Three proposed lower bounds for masses 1, 1 and ∞ and charges −1, −1/2 and 5

In the 3D continuum (ħ = 1), three particles with masses 1, 1 and ∞ and charges −1, −1/2 and 5 have
H = p₁²/2 + p₂²/2 + 1/(2r₁₂) − 5/r₁₃ − 5/(2r₂₃).
E is the bottom of the spectrum, with particle 3 fixed, with no exchange symmetry imposed.
Test these claims.
(a) In exp(−5r₁₃ − 5r₂₃/2), H has a mean of −14.6065 and a variance of 0.7727. The continuum starts at −25/2, so by Temple's inequality E ≥ −14.6065 − 0.7727/(14.6065 − 25/2).
(b) In exp(−5r₁₃ − 5r₂₃/2), H has a mean of −14.6065 and a variance of 0.7727. Free particles have energy 0, so by Temple's inequality E ≥ −14.6065 − 0.7727/14.6065.
(c) Particle 1 has at least −25/2, and screens particle 2's attraction from 5/2 to 2, so E ≥ −25/2 − 1·2²/2.

Final and intermediate bounds are rounded outwards (lower ones down, upper ones up) unless marked otherwise, with their coefficients rounded in the safe direction and a claim's variance up. The gap comes from the printed bounds.

1. A trial state. Any state's mean energy bounds E from above. Put r₁₂ = x + y, r₁₃ = x + z, r₂₃ = y + z, with volume r₁₂r₁₃r₂₃ dx dy dz. For the weight exp(−αx − βy − γz), let Π = αβγ. In units of 1/Π³, the overlap (the integral of 1) is 2(α + β + γ)(αβ + αγ + βγ) − 4Π, and the integral of 1/r₁₂ is 2α²β² + (α + β + γ)Π. By parts, ψ = e^(−F) has ⟨p²⟩ = ⟨∇²F⟩/2. Take ψ = exp(−9r₁₃/2 − 2r₂₃).
ψ² has (α, β, γ) = (9, 4, 13), Π = 468 and overlap 2·26·205 − 4·468 = 8788. 1/r₁₂ gives 2·36² + 12168 = 14760, 1/r₁₃ gives 2·117² + 12168 = 39546 and 1/r₂₃ gives 2·52² + 12168 = 17576.
Then p₁² gives (9/2)·39546 = 177957 and p₂² gives 2·17576 = 35152. The kinetic energy is (1/2)·177957 + (1/2)·35152 = 213109/2 and the net attraction is −(1/2)·14760 + 5·39546 + (5/2)·17576 = 234290.
Multiplying the exponents by λ gives ⟨H⟩ ≤ 12.125λ² − 26.6602λ. At λ ≈ 1.099, E ≤ −26.6602²/(4·12.125) ≤ −14.654.

2. A bound that holds. Without 1/(2r₁₂) the ground state is exp(−5r₁₃ − 5r₂₃/2), at −25/2 − 25/8 = −125/8, and the next level is 75/32 higher. The bare ground state has ⟨r₁₂⟩ = 3/10 + 3/5 − (3·5² + 7·5·(5/2) + 3·(5/2)²)/(2·(15/2)³) = 37/54, so by Cauchy–Schwarz 1/(2r₁₂) is at least (1/2)/(37/54) times its projector. That lifts this one state and leaves the next level where it is.
E ≥ −125/8 + min((1/2)/(37/54), 75/32) = −4409/296 ≥ −14.896.

3. The claims.
(a) comes to −14.973 (rounded up). That's true, as E ≥ −14.896, but the argument fails. Temple needs a lower bound on the second level, and the tail −2/r puts infinitely many levels below −25/2. Dropping the repulsion proves only that the second level is at least −425/32.
(b) comes to about −14.659, which the bounds here don't decide, though a numerical estimate of E, −14.665 (uncertified), is below it. The argument fails. Temple needs the rest of the spectrum to lie above 0, but a continuum already starts at −25/2.
(c) comes to −14.5, and is false: the trial state lies at least 0.154 below it. By Newton's theorem 1/(2r₂₃) is the most that a spherical cloud can repel, so this is an upper bound.

Result: −14.896 ≤ E ≤ −14.654. The gap is 1.7% of the trial state's total binding, 14.654.